The lowest δ level of BHe⁶⁺ at R = 1.5, by local energies

In atomic units and in the 3D continuum, one electron has h = −∇²/2 − 5/r₁ − 2/r₂, with the two centres fixed 1.5 apart. Bound its lowest energy E with angular momentum 2 about the axis.

Final and intermediate bounds are rounded outwards (lower ones down, upper ones up), with their coefficients and those of P rounded in the safe direction. Gaps come from the printed bounds.

1. The united atom. Giving the centres 5/7 and 2/7 of the kinetic energy makes h an average of two atoms of charge 7, whose lowest level here has n = 3: E ≥ −7²/18 = −49/18 ≥ −2.72223.

2. Separation. Put ξ = (r₁ + r₂)/1.5, η = (r₂ − r₁)/1.5, x = (1 − η)/2 and ψ = ρ²e^(2iφ)·(ξ + c)^σ·e^(βη − pξ)P(x), with σ = 10.5/(2p) − 3. Then hψ/ψ + 2p²/1.5² = (GP/P − f)/(2r₁r₂), where y = 1/(ξ + c),
f = σ[2pc + σ + 5 − 2(p(c² − 1) + c(σ + 2))y + (σ − 1)(c² − 1)y²] and GP = x(1 − x)(4(p² − β²)P + 4βP′ − P″) + (1 − 2x)((6β − 4.5)P − 3P′).
By Barta's inequality, P > 0 and GP ≥ P·max f prove that h, at angular momentum 2, is at least −2p²/R², with R the distance between the centres. P comes from the power series, and a polynomial is nonnegative on [0, 1] if its coefficients' running sums are. Here ρ and φ are cylindrical coordinates.
At p = 1.64, σ = 10.5/3.28 − 3 ≈ 0.20122, and c = 0.575 gives f ≤ 1.4261 − 0.0675y + 0.1076y² ≤ 1.4267 for 0 < y ≤ 1/1.575.
With β = 0.8, P = 1 − 0.38x + 0.56x² has GP − 1.4267P = 0.0133 + 0.050546x + 0.923256x² + 3.786496x³ − 4.591104x⁴, with running sums 0.0133, 0.063846, 0.987102, 4.773598, 0.182494.
So E ≥ −2·1.64²/1.5² ≥ −2.39076.
At p = 1.623, σ = 10.5/3.246 − 3 ≈ 0.23475, and c = 0.567 gives f ≤ 1.6610 − 0.0778y + 0.1219y² ≤ 1.661 for 0 < y ≤ 1/1.567.
With β = 0.8, P = 1 − 0.454x + 0.477x² − 0.053x³ + 0.099x⁴ has GP − 1.661P = 0.001 + 0.00161x + 0.003948736x² + 0.002469396x³ + 1.00950752x⁴ − 0.114169568x⁵ − 0.789675084x⁶, with running sums 0.001, 0.00261, 0.006558736, 0.009028132, 1.018535652, 0.904366084, 0.114691.
So E ≥ −2·1.623²/1.5² ≥ −2.34145.
At p = 1.6209, σ = 10.5/3.2418 − 3 ≈ 0.23894, and c = 0.566 gives f ≤ 1.69023 − 0.07914y + 0.12360y² ≤ 1.69023 for 0 < y ≤ 1/1.566.
With β = 0.7, P = 1 − 0.664x + 0.578x² − 0.173x³ + 0.103x⁴ − 0.012x⁵ + 0.011x⁶ has GP − 1.69023P = 0.00177 + 0.00357996x + 0.00826637264x² − 0.00470029792x³ + 0.00550661276x⁴ − 0.00431948176x⁵ + 0.0665417374x⁶ + 0.01843314652x⁷ − 0.09404193964x⁸, with running sums 0.00177, 0.00534996, 0.01361633264, 0.00891603472, 0.01442264748, 0.01010316572, 0.07664490312, 0.09507804964, 0.00103611.
So E ≥ −2·1.6209²/1.5² ≥ −2.33540.

3. A trial state. Take ρ²e^(2iφ)·e^(−1.54ξ)Y with Y = 1 + 0.8η + 0.5η² + 0.2η³. The volume element is (ξ² − η²)dξ dη. So for charges Z₁ and Z₂ and a decay rate w in ξ, ⟨h⟩ = 2⟨w²(ξ² − 1) + (1 − η²)Y′²/Y² − R(Z₁ + Z₂)ξ − R(Z₁ − Z₂)η⟩/(R²⟨ξ² − η²⟩), with separate averages over ξ and η. The prefactor is harmonic, so it only changes the weights. The weight (ξ² − 1)²e^(−3.08ξ) on ξ > 1 gives ⟨ξ⟩ ≈ 2.201770 and ⟨ξ²⟩ ≈ 5.289162. Also
Y² = 1 + 1.6η + 1.64η² + 1.2η³ + 0.57η⁴ + 0.2η⁵ + 0.04η⁶ and (1 − η²)Y′² = 0.64 + 1.6η + 1.32η² − 0.4η³ − 1.6η⁴ − 1.2η⁵ − 0.36η⁶.
The weight (1 − η²)²Y² has mean 58318/86625 on |η| < 1, and gives ⟨η⟩ = 6700/29159, ⟨η²⟩ ≈ 0.1851836 and ⟨(1 − η²)Y′²/Y²⟩ = 17200/29159. So
⟨h⟩ ≈ 2(1.54²·4.289162 + 0.5898693 − 10.5·2.201770 − 4.5·0.2297747)/(1.5²(5.289162 − 0.1851836)), and ⟨h⟩ ≤ −2.33204.

Result: −2.33540 ≤ E ≤ −2.33204. Relative to the trial state's total binding, 2.33204, the gaps are 16.7% (united atom), 2.5% (P of degree 2), 0.40% (P of degree 4) and 0.14% (P of degree 6). Numerical separation gives −2.33231 (uncertified), 0.00309 above the lower bound and 0.00027 below the upper. At p = 1.6209, the best functions of ξ and η would have max f ≈ 1.678843 and min GP/P ≈ 1.696505 (uncertified), where the proof has 1.69023 for both.
With the centres' own energy 10/1.5, the total lies between 4.33126 and 4.33463, at least 5.72014 above the separated limit −25/18.

Second case. One electron has h = −∇²/2 − 5/r₁ − 2/r₂, with the two centres fixed 3.7 apart.

1. The united atom. As in the last case.

2. Separation. Put ξ = (r₁ + r₂)/3.7, η = (r₂ − r₁)/3.7, x = (1 − η)/2 and ψ = ρ²e^(2iφ)·(ξ + c)^σ·e^(βη − pξ)P(x), with σ = 25.9/(2p) − 3. Then hψ/ψ + 2p²/3.7² = (GP/P − f)/(2r₁r₂), where y = 1/(ξ + c),
f = σ[2pc + σ + 5 − 2(p(c² − 1) + c(σ + 2))y + (σ − 1)(c² − 1)y²] and GP = x(1 − x)(4(p² − β²)P + 4βP′ − P″) + (1 − 2x)((6β − 11.1)P − 3P′).
At p = 3.9, σ = 25.9/7.8 − 3 ≈ 0.32051, and c = 0.76 gives f ≤ 3.61 − 0.07y + 0.10y² ≤ 3.61 for 0 < y ≤ 1/1.76.
With β = 2, P = 1 − 0.91x + 4.09x² has GP − 3.61P = 0.02 + 0.0461x + 34.8897x² + 151.398x³ − 183.3956x⁴, with running sums 0.02, 0.0661, 34.9558, 186.3538, 2.9582.
So E ≥ −2·3.9²/3.7² = −3042/1369 ≥ −2.22206.
At p = 3.7, σ = 25.9/7.4 − 3 = 0.5, and c = 0.726 gives f ≤ 5.437 − 0.065y + 0.119y² ≤ 5.440 for 0 < y ≤ 1/1.726.
With β = 2.4, P = 1 − 0.8x + 1.8x² + 0.7x³ + 3x⁴ has GP − 5.440P = 0.26 − 0.048x + 1.272x² − 0.506x³ + 157.108x⁴ − 62.044x⁵ − 95.16x⁶, with running sums 0.26, 0.212, 1.484, 0.978, 158.086, 96.042, 0.882.
So E ≥ −2·3.7²/3.7² = −2.
At p = 3.62, σ = 25.9/7.24 − 3 ≈ 0.57735, and c = 0.71 gives f ≤ 6.188 − 0.040y + 0.122y² ≤ 6.207 for 0 < y ≤ 1/1.71.
With β = 2.4, P = 1 − 0.97x + 1.3x² − 0.19x³ + 0.99x⁴ + 0.96x⁵ has GP − 6.207P = 0.003 + 0.06539x + 0.071028x² − 0.092518x³ + 0.131446x⁴ + 81.404848x⁵ − 53.297328x⁶ − 28.202496x⁷, with running sums 0.003, 0.06839, 0.139418, 0.0469, 0.178346, 81.583194, 28.285866, 0.08337.
So E ≥ −2·3.62²/3.7² ≥ −1.91445.
At p = 3.606, σ = 25.9/7.212 − 3 ≈ 0.59124, and c = 0.711 gives f ≤ 6.3375 − 0.0700y + 0.1196y² ≤ 6.3375 for 0 < y ≤ 1/1.711.
With β = 2.5, P = 1 − 0.813x + 1.023x² − 0.148x³ + 0.563x⁴ + 0.44x⁵ + 0.733x⁶ has GP − 6.3375P = 0.0015 + 0.0026315x + 0.005370028x² + 0.013115184x³ − 0.022069924x⁴ + 0.038303184x⁵ + 61.816720388x⁶ − 41.782607408x⁷ − 19.800487952x⁸, with running sums 0.0015, 0.0041315, 0.009501528, 0.022616712, 0.000546788, 0.038849972, 61.85557036, 20.072962952, 0.272475.
So E ≥ −2·3.606²/3.7² ≥ −1.89967.

3. A trial state. Take ρ²e^(2iφ)·e^(−3.35ξ)Y with Y = 1 + 2.2η + 3η² + 4η³ + 3η⁴. The weight (ξ² − 1)²e^(−6.7ξ) on ξ > 1 gives ⟨ξ⟩ ≈ 1.505057 and ⟨ξ²⟩ ≈ 2.347812. Also
Y² = 1 + 4.4η + 10.84η² + 21.2η³ + 32.6η⁴ + 37.2η⁵ + 34η⁶ + 24η⁷ + 9η⁸ and (1 − η²)Y′² = 4.84 + 26.4η + 83.96η² + 170.4η³ + 199.2η⁴ + 91.2η⁵ − 144η⁶ − 288η⁷ − 144η⁸.
The weight (1 − η²)²Y² has mean about 2.635615 on |η| < 1, and gives ⟨η⟩ ≈ 0.5510183, ⟨η²⟩ = 34232/92751 and ⟨(1 − η²)Y′²/Y²⟩ ≈ 4.355678. So
⟨h⟩ ≈ 2(3.35²·1.347812 + 4.355678 − 25.9·1.505057 − 11.1·0.5510183)/(3.7²(2.347812 − 0.3690742)), and ⟨h⟩ ≤ −1.89123.

Result: −1.89967 ≤ E ≤ −1.89123. Relative to the trial state's total binding, 1.89123, the gaps are 43.9% (united atom), 17.5% (P of degree 2), 5.8% (P of degree 4), 1.2% (P of degree 5) and 0.45% (P of degree 6). Numerical separation gives −1.89226 (uncertified). At p = 3.606, the best functions of ξ and η would have max f ≈ 6.33077 and min GP/P ≈ 6.43082 (uncertified), where the proof has 6.3375 for both.
With the centres' own energy 10/3.7, the total lies between 0.80303 and 0.81148, at least 2.19191 above the separated limit −25/18.